Smearing bounds for an electron gas in two bands

Point charges Z fill space on a rigid background of charge density −3/(4πr_s³), with Coulomb forces, in Hartree units. We bound the ground-state energy per particle, ε, at r_s = 0.3, 1.5, 6 and 60.

Species | Fixed share | Z | Principal masses | Statistics
A | 0.4 | 1 | 1, 1, 5 | Fermi, four flavours
B | 0.6 | 1 | 4, 4, 8 | Fermi, twelve flavours

Bounds are rounded outwards (lower ones down, upper ones up) unless marked ≈, and each species' trial energy is rounded up. Gaps come from the printed numbers.

Following Lieb and Narnhofer, smear each charge over a radius R, with a share Q(y) of it within yR. By Newton's theorem that lowers the repulsion, and with the self-energies Z²α/R added the electrostatic energy is positive. Here α = (1 + ∫₀¹Q²/y² dy)/2. The background costs ZβR²/(2r_s³) more, with β = ∫₀¹y² dQ. The best R = r_s∛(Zα/β) bounds the potential energy by −cZ^(5/3)/r_s, where c = (3/2)∛(α²β).

(a) The density ∝ y²(1 + 2y³)(1 − y) has Q = (36/11)y⁵ − (30/11)y⁶ + (45/11)y⁸ − (40/11)y⁹, so Q²/y² = (1296/121)y⁸ − (2160/121)y⁹ + (900/121)y¹⁰ + (3240/121)y¹¹ − (5580/121)y¹² + (2400/121)y¹³ + (2025/121)y¹⁴ − (3600/121)y¹⁵ + (1600/121)y¹⁶. Then 2α = 1 + 144/121 − 216/121 + 900/1331 + 270/121 − 5580/1573 + 1200/847 + 135/121 − 225/121 + 1600/2057 = 2503773/2059057, and β = 180/77 − 45/22 + 36/11 − 360/121 = 999/1694. So ∛(α/β) = 1.010 and c ≤ 0.9028.

(b) The density ∝ y³(1 + 4y)(1 − y⁴) has Q = (385/634)y⁶ + (660/317)y⁷ − (231/634)y¹⁰ − (420/317)y¹¹, so Q²/y² = (148225/401956)y¹⁰ + (254100/100489)y¹¹ + (435600/100489)y¹² − (88935/200978)y¹⁴ − (314160/100489)y¹⁵ − (554400/100489)y¹⁶ + (53361/401956)y¹⁸ + (97020/100489)y¹⁹ + (176400/100489)y²⁰. Then 2α = 1 + 13475/401956 + 21175/100489 + 435600/1306357 − 5929/200978 − 19635/100489 − 554400/1708313 + 53361/7637164 + 4851/100489 + 8400/100489 = 492468361/421953311, and β = 1155/2536 + 1540/951 − 385/1268 − 4620/4121 = 64295/98904. So ∛(α/β) = 0.9647 and c ≤ 0.9075.

(c) The density ∝ y³(1 + 2y)(1 − y²) has Q = (84/53)y⁶ + (144/53)y⁷ − (63/53)y⁸ − (112/53)y⁹, so Q²/y² = (7056/2809)y¹⁰ + (24192/2809)y¹¹ + (10152/2809)y¹² − (36960/2809)y¹³ − (28287/2809)y¹⁴ + (14112/2809)y¹⁵ + (12544/2809)y¹⁶. Then 2α = 1 + 7056/30899 + 2016/2809 + 10152/36517 − 2640/2809 − 9429/14045 + 882/2809 + 12544/47753 = 40615446/34143395, and β = 63/53 + 112/53 − 252/265 − 1008/583 = 1813/2915. So ∛(α/β) = 0.9852 and c ≤ 0.9056.

The uniform ball has α = β = 3/5 and c = 9/10, the best of these. Ideal Fermi seas, with the masses' geometric mean, bound the kinetic energy by (0.4 × 0.22099 + 0.6 × 0.047236)/r_s² ≈ 0.11674/r_s². From above, fermions take the best of a Fermi sea, a polarized one and a polarized determinant of Gaussians on a bcc lattice. The species are either mixed but independent, or apart in neutral domains, and the table has each one's energy per particle.

r_s | 0.3 | 1.5 | 6 | 60
ε ≥, (a) | −1.713 | −0.5500 | −0.1473 | −0.01502
ε ≥, (b) | −1.728 | −0.5532 | −0.1481 | −0.01510
ε ≥, (c) | −1.722 | −0.5519 | −0.1477 | −0.01507
ε ≥, uniform balls | −1.703 | −0.5482 | −0.1468 | −0.01497
A mixed | 1.611 (sea) | −0.0708 (sea) | −0.0552 (crystal) | −0.00924 (crystal)
B mixed | −0.176 (sea) | −0.2164 (crystal) | −0.0898 (crystal) | −0.01145 (crystal)
ε ≤, mixed | 0.539 | −0.1581 | −0.0759 | −0.01056
A apart | 3.376 (sea) | −0.0485 (sea) | −0.0625 (polarized) | −0.01216 (crystal)
B apart | −0.093 (sea) | −0.2261 (polarized) | −0.1027 (crystal) | −0.01345 (crystal)
ε ≤, apart | 1.295 | −0.1550 | −0.0866 | −0.01293
best gap/(0.9/r_s) | 75% | 65% | 40% | 14%